An electron in a nanocrystal of cubic symmetry with 30 facets

In nm, the crystal is cut out by x ≤ 2 and 2x + y + z ≤ 5, with their images under every permutation and sign change of x, y and z. Bound the lowest eigenvalue λ of the continuum −∇² with hard walls, and the confinement energy 38.1λ/m meV for an effective mass of m = 0.04 electron masses.

Bounds are rounded outwards (lower ones down, upper ones up). Gaps, percentages and energies in meV come from the printed bounds.

facet | copies | corners | area | distance from (0, 0, 0) | copies×area/distance
x = 2 | 6 | (2, 0, −1), (2, 1, 0), (2, 0, 1), (2, −1, 0) | 2 | 2 | 6
2x + y + z = 5 | 24 | (2, 1, 0), (5/3, 5/3, 0), (5/4, 5/4, 5/4), (5/3, 0, 5/3), (2, 0, 1) | 19√6/24 | 5√6/6 | 114/5

The volume is 8 + 95/3 = 119/3, and a ball of that volume has a lower level (Faber–Krahn), so λ ≥ 2.204. A trial state that is constant on scaled copies of the surface gives λ ≤ π²Σ(area/distance)/(3×volume) ≈ π²×28.800/(3×39.667), at most 2.389.

The section at height z or −z has the area S = 44/3 − 8z/3 − 4z²/3 for 0 ≤ z ≤ 1, 50/3 − 20z/3 + 2z²/3 for 1 ≤ z ≤ 5/4, 20z − 10z² for 5/4 ≤ z ≤ 5/3 and 50 − 40z + 8z² for 5/3 ≤ z ≤ 2. By Faber–Krahn in the plane it costs at least V = (2.4048255…)²π/S, so the lowest level of −f″ + Vf is a lower bound. With each slab's least V, integrate −f″ + Vf = 2.08f downwards from f(2) = 0:

down to z | largest S | V ≥ | −f′/f
1.9 | 2.880 | 6.30 | 10.1
1.8 | 3.920 | 4.63 | 5.18
1.7 | 5.120 | 3.54 | 3.51
1.6 | 6.400 | 2.83 | 2.66
1.5 | 7.500 | 2.42 | 2.13
1.4 | 8.400 | 2.16 | 1.76
1.3 | 9.100 | 1.99 | 1.49
1.2 | 9.627 | 1.88 | 1.28
1.1 | 10.14 | 1.79 | 1.11
1 | 10.67 | 1.70 | 0.963
0.9 | 11.19 | 1.62 | 0.836
0.8 | 11.68 | 1.55 | 0.723
0.7 | 12.15 | 1.49 | 0.619
0.6 | 12.59 | 1.44 | 0.522
0.5 | 13.00 | 1.39 | 0.431
0.4 | 13.39 | 1.35 | 0.343
0.3 | 13.75 | 1.32 | 0.258
0.2 | 14.08 | 1.29 | 0.174
0.1 | 14.39 | 1.26 | 0.090
0 | 14.67 | 1.23 | 0.0048

With no node and f still growing at the middle, λ ≥ 2.08. Among states even under x → −x, y → −y and z → −z, Liu's Crouzeix–Raviart bound (8748 faces) puts the first two levels above 2.13 and 6.51. Given the second, Lehmann–Goerisch turns each Ritz upper bound into a lower one, here with polynomials on 72 tetrahedra:

degree | functions | lower | upper | gap/upper | time
2 | 115 | 2.224 | 2.261 | 1.6% | 20 ms
3 | 366 | 2.2359 | 2.2386 | 0.12% | 40 ms
4 | 842 | 2.23677 | 2.23749 | 0.032% | 0.1 s
6 | 2757 | 2.23705 | 2.23718 | 0.0058% | 0.7 s

With 2.23705 ≤ λ ≤ 2.23718, the energy is 2130.79 to 2130.92 meV, of which Faber–Krahn proves 99% and the slices 93%. The lowest level that is odd under x → −x lies in [4.5712, 4.5734], by the same method, so it is 2223.1 to 2225.4 meV higher.